Weighted clusters for the SU(4) Heisenberg model on a modulated square lattice, J = (0.3, 1, 0.5)

SU(4) spins, each with four colours, sit on an infinite square lattice with a periodic pattern of couplings. Its 2D cell has eight sites (A1 to A4, B, C1, C2, D), and B(−1,0) is B shifted by (−1,0) cells. Each cell's 16 bonds form three symmetry classes:
class 1, J₁ = 0.3: A1–B, A2–B, A3–B, A4–B(−1,0) (making four-arm stars)
class 2, J₂ = 1: A1–C1, A1–C2(0,1), A2–C1, A2–C2, A3–C1(1,0), A3–C2, A4–C1, A4–C2(−1,1) (making a connected net)
class 3, J₃ = 0.5: A1–D, A2–D(0,−1), A3–D(1,−1), A4–D (making four-arm stars)
H = Σ J Pᵢⱼ counts each bond once. Pᵢⱼ swaps two sites' colours. Bound the ground-state energy per site, e.

Bounds are rounded outwards (lower ones down, upper ones up). Unless stated otherwise, gaps and percentages come from the printed numbers.

Let p₁, p₂, p₃ be the means of ⟨P⟩ over each class. Then e = 0.15 p₁ + p₂ + 0.25 p₃. The contents of Young diagrams with at most four rows show 4p₂ ≥ −3 on a four-arm star (C1, A1, A2, A4, A3(−1,0)), 4p₁ ≥ −3 on a four-arm star (B, A1, A2, A3, A4(1,0)) and 4p₃ ≥ −3 on a four-arm star (D, A1, A4, A2(0,1), A3(−1,1)). Multiplying by 0.25, 0.0375 and 0.0625 and summing gives e ≥ −1.0500.

Any state bounds e from above. These repeat a unit along the given cell vectors, perhaps with commuting or disjoint gates on top, so that interval arithmetic can evaluate them on the infinite lattice.
optimized unit | repeated by | e ≤
eight unentangled spins | (1,0) (0,1) | 10⁻⁶
one 8-site cluster | (1,0) (0,1) | −0.5691
one 8-site cluster joined by four 2-site gates | (1,0) (0,1) | −0.5691

For Anderson's cluster bound, spread one cell's total couplings, 1.2 for p₁, 8 for p₂ and 2 for p₃, over the matching terms in a cluster, to make an operator W. Averaged over its symmetry copies, ⟨W⟩ = 8e in the ground state, so e ≥ λ/8 for its lowest eigenvalue λ. The weights can be tuned, and other terms added with weights that cancel over equivalent places, since neither changes that average. These are four of 28 clusters tried with tuned weights, each the best trade-off of bound and simplicity in its size range, except III, picked as a weaker contrast:
I, a class-2 bond with four of its six neighbours: A1, C1, A4, D, B, C2(0,1)
II, a square with four of its eight neighbours: A1, B, A2, C1, A4, A3(−1,0), D, D(0,−1)
III, a class-1 bond with four of its six neighbours and two further sites: A1, B, A2, A4(1,0), C1, C2(0,1), D(1,0), D(0,−1)
IV, a square with six of its eight neighbours: A1, B, A2, C1, A4, A3(−1,0), D, D(0,−1), C2, C2(0,1)

The table has certified lower bounds on e, with the number of free weights in brackets. The gap is from a row's best bound to the best trial state's energy, relative to 0.9191, that state's depth below the infinite-temperature energy 0.35.
cluster | sites | bonds by class | equal weights | tuned weights | added pair terms | added three-site terms | gap | seconds
I | 6 | 1+3+2 | −1.0685 | −1.0179 (3) | −1.0055 (5) | −1.0053 (9) | 47% | 0.3
II | 8 | 2+4+4 | −0.9189 | −0.8995 (2) | −0.8990 (4) | −0.8979 (11) | 36% | 0.9
III | 8 | 3+4+2 | −1.1112 | −1.0787 (2) | none free | −1.0787 (3) | 55% | 0.4
IV | 10 | 2+6+4 | −0.9107 | −0.8454 (3) | −0.8205 (7) | not run | 27% | 6
On IV, tuned weights close 19% of the gap from −0.9107 and added pair terms 7.3%. The 6 sites of I beat the 8 of III by 0.0734.

Number the sites of IV from 1 to 10. Each row's terms share its weight evenly.
for | terms | equal weight | mean in a ground state of that W | tuned weight
p₁ | 1–2, 2–3 | 1.2 | −0.551 | 1.2
p₂ | 1–4, 3–4 | 8/3 | −0.355 | 4.3
p₂ | 1–10, 3–9 | 8/3 | −0.938 | 1.2
p₂ | 4–5, 4–6 | 8/3 | −0.770 | 2.5
p₃ | 1–7, 3–8 | 1 | −0.674 | 1.2
p₃ | 5–7, 6–8 | 1 | −0.449 | 0.8
Equal weights let p₂ be −0.938 on 1–10 but −0.355 on the equivalent 1–4. Tuning gives these two terms the weights 0.60 and 2.2, and both means become −0.615 in a mixture of the tuned W's lowest states. For the Young diagrams [3,3,2,2], [4,2,2,2], [3,3,3,1], [4,3,2,1], [5,2,2,1], W's lowest levels are −6.7641, −6.7606, −6.5863, −6.5503, −6.4829, and no other sector goes below the least of them. With these rounded weights, interval Cholesky factorization proves W ≥ −6.7641, so e ≥ −0.8456. The table's −0.8454 comes from a separate certificate, with the weights tuned to seven decimals.

That optimum still tells apart operators that the lattice makes equivalent. Added terms equalize the sets (a), (b) and (c) in turn, each the best of up to four tried, using three of the four further free weights.
set | added terms | mean just before its turn | weight
(a) | P on 2–4 | 0.267 | 0.24
(a) | P on 2–9, 2–10 | −0.493 | −0.24
(b) | P on 4–7, 4–8 | 0.201 | 0.36
(b) | P on 7–10, 8–9 | −0.413 | −0.36
(c) | P on 1–3 | 0.175 | 0.09
(c) | P on 5–6 | −0.021 | −0.09
The six earlier weights are now 1.2, 3.71, 1.86, 2.43, 1.52, 0.48. With this rounding, W ≥ −6.5711, so e ≥ −0.8214, a gain of 0.0242. With unrounded weights, the three steps bring 45%, 51% and 4% of the gain. The table's −0.8205 comes from a separate certificate, with all seven free weights tuned to seven decimals.

The best lower bound is the table's entry for IV with added pair terms, whose certificate isn't printed. So −0.8205 ≤ e ≤ −0.5691, which is 0.5691 to 0.8205 below the unentangled state's 0. Diagonalizing 8 sites with periods (1,0) (0,1) gives an uncertified −0.7000.
uncertified mean | optimum of cluster IV | best trial state | difference × coefficient in e
p₁ | −0.4674 | −0.3577 | 0.0165
p₂ | −0.5817 | −0.4082 | 0.1735
p₃ | −0.6749 | −0.4292 | 0.0614
The last column adds up to 0.2514, which is cluster IV's gap.

Retuning cluster II, without added terms, at other values of J₃ gives these bounds, beside its uncertified means:
J₃ | e ≥ | p₁ | p₂ | p₃
−0.1 | −0.8262 | −0.60 | −0.71 | 0.47
0.1 | −0.8122 | −0.60 | −0.71 | −0.18
0.3 | −0.8406 | −0.55 | −0.69 | −0.42
0.7 | −0.9850 | −0.33 | −0.62 | −0.89
0.9 | −1.0762 | −0.36 | −0.61 | −0.93
1.3 | −1.2650 | −0.39 | −0.58 | −0.96
Used as a trial state at another J₃, the original ground state has energy e + (0.5 p₃)(J₃ − 0.5), which can't be below that row's bound. Since e ≤ −0.5691, J₃ = −0.1 gives p₃ ≤ (−0.8262 + 0.5691)/(−0.3) ≤ 0.857.